Three charges in a plane, odd under reflection: a lower bound from the local energy, built term by term

Particles 1, 2 and 3 move in the xy plane with masses 1, 10 and 0.5 and charges −1, −1 and 4, and their centre of mass is at rest. The distances of 1 and 2 from 3 are a and b, and from each other u. Throughout, ∇² stands for Σ∇ᵢ²/mᵢ and ∇f·∇g for Σ∇ᵢf·∇ᵢg/mᵢ, summed over the moving particles. E is the lowest level with orbital angular momentum 0 whose spatial wave function is odd under y → −y. In units with ħ = 1, in which the Coulomb energy of unit charges at unit distance is 1,
  H = −∇²/2 + V, with V = −4/a − 4/b + 1/u.
A large variational calculation gives E ≈ −2.79848 (computed), and the continuum for this symmetry starts at −320/189 (the symmetry rules out s orbitals). The task is to prove a lower bound without a basis set.

The configurations are |a − b| ≤ u ≤ a + b. The cosines of the triangle's angles at 1, 2 and 3 are c₁ = (a² + u² − b²)/(2au), c₂ = (b² + u² − a²)/(2bu) and c = (a² + b² − u²)/(2ab). The Cartesian coordinates x₁, y₁, x₂, y₂ are measured from 3. The lowest state is unique and has no nodes beyond those that its symmetry forces, so it is χ times a function of a, b and u, where χ = x₁y₂ − y₁x₂. As ∇²χ = 0, ∇²(χf) = χΔf, where Δf = ∇²f + 2∇χ·∇f/χ. Then
  |∇a|² = 3, |∇b|² = 21/10, |∇u|² = 11/10, ∇a·∇b = 2c, ∇a·∇u = c₁, ∇b·∇u = c₂/10, Δa = 9/a, Δb = 63/(10b), Δu = 33/(10u).

The local energy of φ = χ exp(−S) is
  W = Hφ/φ = V + ΔS/2 − |∇S|²/2.
For any state ψ of this form, integration by parts gives ⟨ψ|H − W|ψ⟩ = ∫|∇ψ − ψ∇φ/φ|²/2 ≥ 0, so E ≥ inf W (Barta's inequality). Here S must be finite inside the region. It may have cusps, but no kink across a surface, which would add a delta function to W. W is concave in the coefficients of S, so optimizing them is a convex problem with one constraint for each configuration, and only a few constraints are active. Adding a multiple of f to S changes W at the rate Δf/2 − ∇S·∇f. It can raise the best bound by at most its coefficient times the sum of these rates, weighted by the active constraints' Lagrange multipliers. Limits are for ε → 0⁺. Where W diverges, the constraint is that its leading coefficient is not negative, and the rates are those of that coefficient. The rates use the printed coefficients. Multipliers and optimized values are only computed. The multipliers add up to 1, apart from those where W diverges, and negligible ones are left out. “Proved” means that W ≥ the bound, with its denominators cleared, was verified rigorously for all configurations by Bernstein subdivision. Proved bounds are rounded down, and the gaps and their percentages come from the bounds and E as printed.

Start with S = αa + βb + γu, for which
  W = (9α − 8)/(2a) + (63β − 80)/(20b) + (33γ + 20)/(20u) − 3α²/2 − 21β²/20 − 11γ²/20 − 2αβc − αγc₁ − βγc₂/10.
With γ = 0, β = 1.27 and α = 0.9, E ≥ −5.2 is proved, which leaves a gap of 2.4 to the computed E.
At the optimum, the active constraints are:
  (1) a = 1/ε + 2, b = 2, u = 1/ε (particle 1 far away, in line on the same side of 3): W → −1.5α² − 2αβ − αγ − 1.05β² + 0.1βγ − 0.55γ² + 1.575β − 2, multiplier 0.5
  (2) a = 2, b = 1/ε + 2, u = 1/ε (particle 2 far away, in line on the same side of 3): W → −1.5α² − 2αβ + αγ − 1.05β² − 0.1βγ − 0.55γ² + 2.25α − 2, multiplier 0.5
  (3) a = 2 + ε, b = ε, u = 2 (particle 2 at 3, in line on the same side of 3): εW → 3.15β − 4, multiplier 1.2
  (4) a = ε, b = 2 + ε, u = 2 (particle 1 at 3, in line on the same side of 3): εW → 9α/2 − 4, multiplier 0.91
Constraint (1) lies on a = 1/ε + ℓ, b = ℓ, u = 1/ε for some ℓ, where
  W → (63β − 80)/(20ℓ) − 3(α + 2β/3 + γ/3)²/2 − 23(β − γ)²/60.

Each new term comes from a scan of simple ones, with constants sized from the variational wave function. Every candidate in turn is added, with all the coefficients roughly optimized, and one is picked by how much of the gap it closes, with a penalty for a long Δf. The other candidates shown are sampled afterwards, favouring those that gain, but leaving out any that beat it or nearly tie. Pairs of the candidates shown are tried too, though some may be skipped. A pair is kept only if it looks clearly better than those tried that include the term picked and have no tiny coefficient. The search also tries dropping a term that it added earlier, or changing any constant in it. These tries are reported only when they are adopted.

Round 1. About 180 candidates are tried for a term δf, including these:
  f = b²/(1 + a + u), Δf = 84/(5(1 + a + u)) − 9b²/(a(1 + a + u)²) − 33b²/(10u(1 + a + u)²) − 2b(20c + c₂)/(5(1 + a + u)²) + b²(41 + 20c₁)/(5(1 + a + u)³).
  f = b²/(1 + a + u)², Δf = 84/(5(1 + a + u)²) − 18b²/(a(1 + a + u)³) − 33b²/(5u(1 + a + u)³) − 4b(20c + c₂)/(5(1 + a + u)³) + 3b²(41 + 20c₁)/(5(1 + a + u)⁴).
  f = a²/(b + u), Δf = 24/(b + u) − 63a²/(10b(b + u)²) − 33a²/(10u(b + u)²) − 4a(2c + c₁)/(b + u)² + 2a²(16 + c₂)/(5(b + u)³).
  f = (a − b)²/(10 + a + b)².
One more from the sample is left out, because its weighted sum of rates is unreliable.
With all the coefficients optimized again:
  f | rates at (1), (2), (3), (4) | weighted sum | best δ | bound
  b²/(1 + a + u) | 0, −6.7, 0, −2 | −5.2 | −0.15 | −4.92
  b²/(1 + a + u)² | 0, 0, 0, −1.3 | −1.2 | no gain (meaning under about 1% of what is left to gain)
  a²/(b + u) | −6.8, 0, −3.2, 0 | −7.2 | −0.17 | −4.56
  (a − b)²/(10 + a + b)² | 0, 0, −0.10, −0.15 | −0.26 | no gain
Keep a²/(b + u), so that S = αa + βb + γu + δa²/(b + u).
With δ = −0.2, γ = 0.7, β = 1.2 and α = 0.9, E ≥ −4.62 is proved, which leaves a gap of 1.8.
At the optimum, the active constraints are:
  (1) a = 1/ε, b = 1/ε² + 1/ε, u = 1/ε² (both far away, in line on the same side of 3): W → −1.5α² − 2αβ + αγ − 1.05β² − 0.1βγ − 0.55γ², multiplier 0.51
  (2) a = 2/ε, b = 1/ε, u = 1/ε (both far away, in line on the same side of 3): W → −1.5α² − 2αβ − αγ − 3αδ − 1.05β² + 0.1βγ − 2βδ − 0.55γ² − γδ − 1.5δ², multiplier 0.49
  (3) a = ε, b = 2 + ε, u = 2 (particle 1 at 3, in line on the same side of 3): εW → 9α/2 − 4, multiplier 0.56
  (4) a = ε, b = 0.38ε, u = 1.38ε (both at 3, in line on opposite sides of 3): the coefficient of 1/ε in W, multiplier 0.5

Round 2. About 170 candidates are tried for a term ηf, including these:
  f = a(b − u)/(3 + b + u).
  f = ln(0.5 + b), Δf = 63/(10b(0.5 + b)) − 21/(10(0.5 + b)²).
  f = ab/(3 + a + b)², Δf = 63a/(10b(3 + a + b)²) + 9b/(a(3 + a + b)²) + 4c/(3 + a + b)² − a(21 + 8c)/(3 + a + b)³ − 2b(15 + 4c)/(3 + a + b)³ + 3ab(51 + 40c)/(5(3 + a + b)⁴).
  f = ln(10 + b²), Δf = 84/(5(10 + b²)) − 42b²/(5(10 + b²)²).
  f = ab/(1 + a + b)², Δf = 63a/(10b(1 + a + b)²) + 9b/(a(1 + a + b)²) + 4c/(1 + a + b)² − a(21 + 8c)/(1 + a + b)³ − 2b(15 + 4c)/(1 + a + b)³ + 3ab(51 + 40c)/(5(1 + a + b)⁴).
  f = a²/(10 + b + u), Δf = 24/(10 + b + u) − 63a²/(10b(10 + b + u)²) − 33a²/(10u(10 + b + u)²) − 4a(2c + c₁)/(10 + b + u)² + 2a²(16 + c₂)/(5(10 + b + u)³).
  f = ln(2 + b), Δf = 63/(10b(2 + b)) − 21/(10(2 + b)²).
With all the coefficients optimized again:
  f | rates at (1), (2), (3), (4) | weighted sum | best η | bound
  a(b − u)/(3 + b + u) | 0, −2.5, 0, 0 | −1.2 | −0.050 | −4.51
  ln(0.5 + b) | 0, 0, 0, 17 | 8.5 | 0.37 | −3.36
  ab/(3 + a + b)² | 0, 0, 0.36, 0 | 0.20 | no gain
  ln(10 + b²) | 0, 0, 0, 0 | 0 | no gain
  ab/(1 + a + b)² | 0, 0, 1, 0 | 0.56 | no gain
  a²/(10 + b + u) | 0, −5.2, 0, 0 | −2.5 | −0.23 | −4.40
  ln(2 + b) | 0, 0, 0, 4.1 | 2.1 | 1.1 | −3.30
Keep ln(2 + b), so that S = αa + βb + γu + δa²/(b + u) + η ln(2 + b).
With η = 1.1, δ = −0.38, γ = 0.6, β = 0.75 and α = 0.997, E ≥ −3.32 is proved, which leaves a gap of 0.52.
At the optimum, the active constraints are:
  (1) a = 1.23, b = 0.84, u = 1.25 (71° apart as seen from 3): multiplier 0.62
  (2) a = 26.6, b = 1.6, u = 25 (in line on the same side of 3): multiplier 0.24
  (3) a = 0.64, b = 2.42, u = 1.78 (in line on the same side of 3): multiplier 0.14
  (4) a = ε, b = 0.6ε, u = 1.6ε (both at 3, in line on opposite sides of 3): the coefficient of 1/ε in W, multiplier 0.049

Round 3. About 170 candidates are tried for a term ζf, including these:
  f = u²/(2 + a + b + u), Δf = 44/(5(2 + a + b + u)) − 9u²/(a(2 + a + b + u)²) − 63u²/(10b(2 + a + b + u)²) − u(77 + 40c₁ + 4c₂)/(10(2 + a + b + u)²) + 2u²(31 + 20c + 10c₁ + c₂)/(5(2 + a + b + u)³).
  f = ln(2 + a), Δf = 9/(a(2 + a)) − 3/(2 + a)².
  f = ln(3 + a − b + u), Δf = 9/(a(3 + a − b + u)) − 63/(10b(3 + a − b + u)) + 33/(10u(3 + a − b + u)) − (31 − 20c + 10c₁ − c₂)/(5(3 + a − b + u)²).
  f = ln(5 + a), Δf = 9/(a(5 + a)) − 3/(5 + a)².
With all the coefficients optimized again:
  f | rates at (1), (2), (3), (4) | weighted sum | best ζ | bound
  u²/(2 + a + b + u) | 0.077, 0.45, 0.68, 0 | 0.25 | 1.1 | −3.18
  ln(2 + a) | 0.054, −0.16, 0.91, 2.3 | 0.24 | 0.19 | −3.28
  ln(3 + a − b + u) | −0.15, −0.078, 2.2, 0.094 | 0.20 | 0.93 | −3.21
  ln(5 + a) | 0.064, −0.14, 0.48, 0.9 | 0.12 | 0.43 | −3.28
Keep u²/(2 + a + b + u), so that S = αa + βb + γu + δa²/(b + u) + η ln(2 + b) + ζu²/(2 + a + b + u).
With ζ = 1, η = 0.9, δ = −0.4, γ = 0.03, β = 0.85 and α = 1.15, E ≥ −3.2 is proved, which leaves a gap of 0.40.
At the optimum, the active constraints are:
  (1) a = 1.94, b = 1.05, u = 1.73 (63° apart as seen from 3): multiplier 0.9
  (2) a = 1.3, b = 3.1, u = 1.8 (in line on the same side of 3): multiplier 0.1
  (3) a = ε, b = 1/ε + ε, u = 1/ε (particle 1 at 3, particle 2 far away, in line on the same side of 3): εW → 9α/2 − 9ζ/8 − 4, multiplier 0.14
  (4) a = ε, b = 0.54ε, u = 1.54ε (both at 3, in line on opposite sides of 3): the coefficient of 1/ε in W, multiplier 0.069

Round 4. About 170 candidates are tried for a term κf, including these:
  f = u²/(5 + a + b + u), Δf = 44/(5(5 + a + b + u)) − 9u²/(a(5 + a + b + u)²) − 63u²/(10b(5 + a + b + u)²) − u(77 + 40c₁ + 4c₂)/(10(5 + a + b + u)²) + 2u²(31 + 20c + 10c₁ + c₂)/(5(5 + a + b + u)³).
  f = (a − b)²/(3 + a + b), Δf = 18(a − b)/(a(3 + a + b)) − 63(a − b)/(5b(3 + a + b)) + (51 − 40c)/(5(3 + a + b)) − 9(a − b)²/(a(3 + a + b)²) − 63(a − b)²/(10b(3 + a + b)²) − 18(a − b)/(5(3 + a + b)²) + (51 + 40c)(a − b)²/(5(3 + a + b)³).
  f = (b − u)²/(5 + a)², Δf = 63(b − u)/(5b(5 + a)²) − 33(b − u)/(5u(5 + a)²) + 2(16 − c₂)/(5(5 + a)²) − 18(b − u)²/(a(5 + a)³) + 8(b − u)(c₁ − 2c)/(5 + a)³ + 18(b − u)²/(5 + a)⁴.
  f = ln(2 + (u − a)²), Δf = −18(u − a)/(a(2 + (u − a)²)) + 33(u − a)/(5u(2 + (u − a)²)) + (41 − 20c₁)/(5(2 + (u − a)²)) + 2(20c₁ − 41)(u − a)²/(5(2 + (u − a)²)²).
  f = ln(1 + b + u), Δf = 63/(10b(1 + b + u)) + 33/(10u(1 + b + u)) − (16 + c₂)/(5(1 + b + u)²).
  f = (b − u)²/(2 + a)², Δf = 63(b − u)/(5b(2 + a)²) − 33(b − u)/(5u(2 + a)²) + 2(16 − c₂)/(5(2 + a)²) − 18(b − u)²/(a(2 + a)³) + 8(b − u)(c₁ − 2c)/(2 + a)³ + 18(b − u)²/(2 + a)⁴.
With all the coefficients optimized again:
  f | rates at (1), (2), (3), (4) | weighted sum | best κ | bound
  u²/(5 + a + b + u) | 0.032, 0.57, −1.1, 0 | −0.068 | −1.5 | −3.13
  (a − b)²/(3 + a + b) | 0.30, −0.55, −14, 0 | −1.7 | −0.17 | −3.00
  (b − u)²/(5 + a)² | 0.069, −0.24, 0, 0 | 0.038 | 0.26 | −3.18
  ln(2 + (u − a)²) | 0.98, 3.0, 0, 0 | 1.2 | 0.095 | −3.12
  ln(1 + b + u) | −0.22, −0.34, 0, 6.9 | 0.24 | 0.082 | −3.17
  (b − u)²/(2 + a)² | 0.23, −0.94, 0, 0 | 0.11 | 0.075 | −3.18
Keep (a − b)²/(3 + a + b), so that S = αa + βb + γu + δa²/(b + u) + η ln(2 + b) + ζu²/(2 + a + b + u) + κ(a − b)²/(3 + a + b).
With κ = −0.17, ζ = 1.9, η = 1, δ = −0.19, γ = −0.4, β = 0.878 and α = 0.944, E ≥ −3.01 is proved, which leaves a gap of 0.21.
At the optimum, the active constraints are:
  (1) a = 1.65, b = 0.92, u = 1.51 (65° apart as seen from 3): multiplier 0.77
  (2) a = 4.4, b = 1.8, u = 2.6 (in line on the same side of 3): multiplier 0.13
  (3) a = 1/ε, b = 1.7, u = 1/ε + 1.7 (particle 1 far away, in line on opposite sides of 3): multiplier 0.06
  (4) a = 1/ε², b = 1/ε² + 1/ε, u = 1/ε (both far away, in line on the same side of 3): W → −1.5α² − 2αβ + αγ − 5αδ − 1.05β² − 0.1βγ − 1.8βδ − 0.55γ² + 3.2γδ − 5.7δ², multiplier 0.04
  (5) a = ε, b = 3.3 + ε, u = 3.3 (particle 1 at 3, in line on the same side of 3): εW → 9α/2 − 9801ζ/14792 − 583κ/98 − 4, multiplier 0.11
  (6) a = ε, b = ε, u = 2ε (both at 3, in line on opposite sides of 3): εW → 4.5α + 3.15β + 0.825γ + 4219δ/1080 + 1.575η − 7.5, multiplier 0.066
Constraint (3) lies on a = 1/ε, b = ℓ, u = 1/ε + ℓ for some ℓ, where
  W → (252β − 252δ − 63ζ − 756κ − 320)/(80ℓ) + 63η/(20ℓ(2 + ℓ)) − 21η/(20(2 + ℓ)²) − 3(α − 2β/3 + γ/3 + 7δ/3 + ζ/6 + 3κ − 2η/(3(2 + ℓ)))²/2 − 23(β + γ − 2δ + 0.5ζ − 3κ + η/(2 + ℓ))²/60.

Round 5. About 170 candidates are tried for a term νf, including these:
  f = (a − b)³/(2 + u)², Δf = 27(a − b)²/(a(2 + u)²) − 189(a − b)²/(10b(2 + u)²) + 3(51 − 40c)(a − b)/(5(2 + u)²) − 33(a − b)³/(5u(2 + u)³) + 6(a − b)²(c₂ − 10c₁)/(5(2 + u)³) + 33(a − b)³/(5(2 + u)⁴).
  f = ln(2 + a).
  f = (a − b)³/(0.5 + u)², Δf = 27(a − b)²/(a(0.5 + u)²) − 189(a − b)²/(10b(0.5 + u)²) + 3(51 − 40c)(a − b)/(5(0.5 + u)²) − 33(a − b)³/(5u(0.5 + u)³) + 6(a − b)²(c₂ − 10c₁)/(5(0.5 + u)³) + 33(a − b)³/(5(0.5 + u)⁴).
  f = ln(5 + a).
  f = a²/(10 + b + u)², Δf = 24/(10 + b + u)² − 63a²/(5b(10 + b + u)³) − 33a²/(5u(10 + b + u)³) − 8a(2c + c₁)/(10 + b + u)³ + 6a²(16 + c₂)/(5(10 + b + u)⁴).
With all the coefficients optimized again:
  f | rates at (1), (2), (3), (4), (5), (6) | weighted sum | best ν | bound
  (a − b)³/(2 + u)² | 0.46, −1.4, 12, −0.69, 5.2, 0 | 1.4 | 0.032 | −2.977
  ln(2 + a) | −0.20, −0.56, 0, 0, 2.3, 2.3 | 0.18 | 0.41 | −2.960
  (a − b)³/(0.5 + u)² | 1.3, −3.1, 12, −0.69, 10, 0 | 2.4 | 0.014 | −2.975
  ln(5 + a) | −0.084, −0.37, 0, 0, 0.9, 0.9 | 0.046 | 0.93 | −2.984
  a²/(10 + b + u)² | 0.0064, −0.12, 0, 0, 0, 0 | −0.011 | no gain
Keep ln(2 + a), so that S = αa + βb + γu + δa²/(b + u) + η ln(2 + b) + ζu²/(2 + a + b + u) + κ(a − b)²/(3 + a + b) + ν ln(2 + a).
With ν = 0.4, κ = −0.16, ζ = 1.8, η = 0.6, δ = −0.13, γ = −0.29, β = 1.02 and α = 0.747, E ≥ −2.967 is proved, which leaves a gap of 0.17.
At the optimum, the active constraints are:
  (1) a = 1.91, b = 0.82, u = 1.67 (61° apart as seen from 3): multiplier 0.7
  (2) a = 0.62, b = 2.03, u = 1.41 (in line on the same side of 3): multiplier 0.13
  (3) a = 1/ε, b = 2, u = 1/ε + 2 (particle 1 far away, in line on opposite sides of 3): multiplier 0.09
  (4) a = 1/ε², b = 1/ε² + 1/ε, u = 1/ε (both far away, in line on the same side of 3): W → −1.5α² − 2αβ + αγ − 5αδ − 1.05β² − 0.1βγ − 1.8βδ − 0.55γ² + 3.2γδ − 5.7δ², multiplier 0.05
  (5) a = 2.4, b = 0.5, u = 2.9 (in line on opposite sides of 3): multiplier 0.02
  (6) a = 0.2, b = 3, u = 3.2 (in line on opposite sides of 3): multiplier 0.01

Round 6. About 160 candidates are tried for a term τf, including these:
  f = ab/(a + b), Δf = (63a⁴ + 61a³b + 70ab³ − 40abu² + 90b⁴)/(10ab(a + b)³).
  f = (a − b)³/(2 + u)².
  f = (a − b)²/(10 + a + b)³.
  f = ln(1 + a + u), Δf = 9/(a(1 + a + u)) + 33/(10u(1 + a + u)) − (41 + 20c₁)/(10(1 + a + u)²).
  f = a²/(10 + b + u).
  f = ln(20 + b² + u²), Δf = 2(1280 + a² + 42b² + 52u²)/(5(20 + b² + u²)²).
With all the coefficients optimized again:
  f | rates at (1), (2), (3), (4), (5), (6) | weighted sum | best τ | bound
  ab/(a + b) | −0.032, 1.3, −1.6, −1.8, 2.3, 17 | 0.13 | 0.12 | −2.951
  (a − b)³/(2 + u)² | 0.24, 2.9, 13, −0.55, 1.3, 13 | 1.8 | 0.035 | −2.926
  (a − b)²/(10 + a + b)³ | −0.00021, −0.0066, 0, 0, −0.0021, −0.060 | −0.0016 | −19 | −2.942
  ln(1 + a + u) | −0.343, 1.40, 0, 0, 0.181, 4.25 | −0.012 | no gain
  a²/(10 + b + u) | −0.070, 0.51, 6.6, −5.0, 1.0, 0.70 | 0.39 | 0.075 | −2.947
  ln(20 + b² + u²) | 0.16, −0.12, 0, 0, 0.073, −0.015 | 0.098 | 0.85 | −2.936
Keep (a − b)³/(2 + u)², so that S = αa + βb + γu + δa²/(b + u) + η ln(2 + b) + ζu²/(2 + a + b + u) + κ(a − b)²/(3 + a + b) + ν ln(2 + a) + τ(a − b)³/(2 + u)².
With τ = 0.03, ν = 0.6, κ = −0.2, ζ = 1.7, η = 0.34, δ = −0.1, γ = −0.19, β = 1.118 and α = 0.63, E ≥ −2.931 is proved, which leaves a gap of 0.13.

In all, S = 0.63a + 1.118b − 0.19u − 0.1a²/(b + u) + 0.34 ln(2 + b) + 1.7u²/(2 + a + b + u) − 0.2(a − b)²/(3 + a + b) + 0.6 ln(2 + a) + 0.03(a − b)³/(2 + u)²
gives E ≥ −2.931. The gap is 5.5% of the first one, and 12% of the binding energy. Optimized, all the terms give −2.926, and leaving out one that was added earlier would give:
  without a²/(b + u): −3.04
  without ln(2 + b): −2.968
  without u²/(2 + a + b + u): −3.20
  without (a − b)²/(3 + a + b): −3.10
  without ln(2 + a): −2.977